Shifting the density of four strictly correlated atoms on 9 sites of a square lattice

A finite lattice model has four atoms, at most one per site. The sites are A (1,0), B (0,1), C (1,1), D (2,1), E (3,1), F (0,2), G (1,2), H (2,2), J (1,3):

    A
  B C D E
  F G H
    J

The soft-core pair energy 100/(1 + r⁶/64) is rounded to w = 98, 89, 50, 34, 11, 8, 6 at squared distances r² = 1, 2, 4, 5, 8, 9, 10. For 0 ≤ x ≤ 0.9 the mean occupations are ρ = A 0.3, B 0.5, C 0.2, D 0.4, E 0.6, F x, G 0.5, H 0.9 − x, J 0.6. A plan is a mixture of configurations (lists of occupied sites) with these means, and V(x) is the least mean repulsion of any plan.

The pair energies are
   B  C  D  E  F  G  H  J
A 89 98 89 34 34 50 34  8
B    98 50  8 98 89 34 34
C       98 50 89 98 89 50
D          98 34 89 98 34
E              6 34 89 11
F                98 50 89
G                   98 98
H                      89

Lower bounds. For a potential u on the sites, let c be the least of repulsion minus summed u over the 126 configurations. Averaging over a plan gives V(x) ≥ c + Σ u_i ρ_i(x), a line of slope u_F − u_H. Each u below is optimal at the stated x, and a configuration that attains c is in brackets.
1. At x = 0, u = (0, 13, 119, 77, 3, 11, 103, 133, 16) has c = 368 − 268 = 100 (ACHJ) and Σuρ = 243.7 − 122x, so V ≥ 343.7 − 122x.
2. At x = 0.9, u = (3, 67, 122, 99, 0, 111, 145, 90, 65) has c = 256 − 259 = −3 (AEFG) and Σuρ = 290.9 + 21x, so V ≥ 287.9 + 21x.
3. Lines 1 and 2 cross at x ≈ 0.39, where u = (0, 38, 106, 90, 15, 61, 128, 119, 40) has c = 256 − 204 = 52 (AEFG) and Σuρ = 280.3 − 58x, so V ≥ 332.3 − 58x.
4. Lines 1 and 3 cross at x ≈ 0.18, where u = (14, 27, 120, 92, 0, 25, 117, 116, 12) has c = 339 − 247 = 92 (ADFH) and Σuρ = 248.6 − 91x, so V ≥ 340.6 − 91x.
5. Lines 2 and 3 cross at x ≈ 0.56, where u = (12, 55, 122, 102, 0, 96, 145, 108, 71) has c = 256 − 253 = 3 (AEFG) and Σuρ = 308.6 − 12x, so V ≥ 311.6 − 12x.
6. Lines 3 and 4 cross at x ≈ 0.25, where u = (0, 21, 106, 103, 11, 44, 128, 119, 23) has c = 339 − 266 = 73 (ADFH) and Σuρ = 264.4 − 75x, so V ≥ 337.4 − 75x.
7. Lines 3 and 5 cross at x = 0.45, where u = (0, 43, 110, 90, 11, 84, 133, 119, 59) has c = 256 − 228 = 28 (AEFG) and Σuρ = 295.1 − 35x, so V ≥ 323.1 − 35x.
8. Lines 2 and 5 cross at x ≈ 0.72, where u = (9, 67, 122, 99, 0, 111, 145, 96, 71) has c = 256 − 265 = −9 (AEFG) and Σuρ = 301.7 + 15x, so V ≥ 292.7 + 15x.

Upper bounds. At both ends, and wherever the highest line changes, a plan attains it:
x = 0: 0.4 BDHJ + 0.3 AEGH + 0.1 BEHJ + 0.1 CEGH + 0.1 CEGJ costs 0.4·339 + 0.3·339 + 0.1·265 + 0.1·458 + 0.1·341 = 343.7.
Lines 1 and 4, x = 3.1/31 = 0.1: 0.4 BDHJ + 0.2 AEGH + 0.2 CEGJ + 0.1 AEFH + 0.1 BEGH costs 0.4·339 + 0.2·339 + 0.2·341 + 0.1·247 + 0.1·352 = 331.5.
Lines 4 and 6, x = 3.2/16 = 0.2: 0.3 BDHJ + 0.2 BEGH + 0.2 CEGJ + 0.1 ADFH + 0.1 AEFH + 0.1 AEGJ costs 0.3·339 + 0.2·352 + 0.2·341 + 0.1·339 + 0.1·247 + 0.1·235 = 322.4.
Lines 6 and 3, x = 5.1/17 = 0.3: 0.4 BDHJ + 0.2 AEFG + 0.2 CEGJ + 0.1 AEFH + 0.1 BEGH costs 0.4·339 + 0.2·256 + 0.2·341 + 0.1·247 + 0.1·352 = 314.9.
Lines 3 and 7, x = 9.2/23 = 0.4: 0.4 BDHJ + 0.3 AEFG + 0.1 BCEJ + 0.1 CEGJ + 0.1 EFGH costs 0.4·339 + 0.3·256 + 0.1·251 + 0.1·341 + 0.1·375 = 309.1.
Lines 7 and 5, x = 11.5/23 = 0.5: 0.2 AEFG + 0.2 BDFH + 0.2 BDHJ + 0.2 CEGJ + 0.1 AEFJ + 0.1 BEGJ costs 0.2·256 + 0.2·364 + 0.2·339 + 0.2·341 + 0.1·182 + 0.1·274 = 305.6.
Lines 5 and 8, x = 18.9/27 = 0.7: 0.3 BEGJ + 0.2 AEFG + 0.2 BDFH + 0.2 CDFJ + 0.1 AEFJ costs 0.3·274 + 0.2·256 + 0.2·364 + 0.2·394 + 0.1·182 = 303.2.
Lines 8 and 2, x = 4.8/6 = 0.8: 0.3 AEFG + 0.2 BDFJ + 0.2 BEGJ + 0.1 BDFH + 0.1 CDFJ + 0.1 CEFJ costs 0.3·256 + 0.2·339 + 0.2·274 + 0.1·364 + 0.1·394 + 0.1·295 = 304.7.
x = 0.9: 0.4 BDFJ + 0.3 AEFG + 0.1 BEGJ + 0.1 CEFG + 0.1 CEFJ costs 0.4·339 + 0.3·256 + 0.1·274 + 0.1·375 + 0.1·295 = 306.8.
Mixing neighbouring plans attains it in between, so V is exact throughout. Its greatest sag below its end-to-end chord is 18.2, and relative to that the largest gap was 75% with 2 lines, 28% with 3 or 4, 6.3% with 5 or 6 and 2.7% with 7.

At a kink two potentials are optimal, so their difference stops a combination of counts n from fluctuating:
x | slope | in every optimal plan
0.1 | −122 → −91 | n(D) − 13n(C) − 17n(E) − 18n(J) − 31n(H) = −48, and also n(CH) = 1
0.2 | −91 → −75 | 8n(F) − 8n(H) − 17n(B) − 25n(AC) = −25
0.3 | −75 → −58 | 17n(BFJ) + 4n(E) − 13n(D) = 21, and also n(BEFJ) = 2
0.4 | −58 → −35 | 23n(F) + 19n(J) + 5n(BG) + 4n(C) − 4n(E) = 24, and also n(FJ) = 1
0.5 | −35 → −12 | n(EH) = 1
0.7 | −12 → 15 | 5n(F) + 4n(B) − n(AD) − 4n(H) = 4
0.8 | 15 → 21 | n(AHJ) = 1
For any bias b between −122 and −91, V(x) − bx is least at x = 0.1.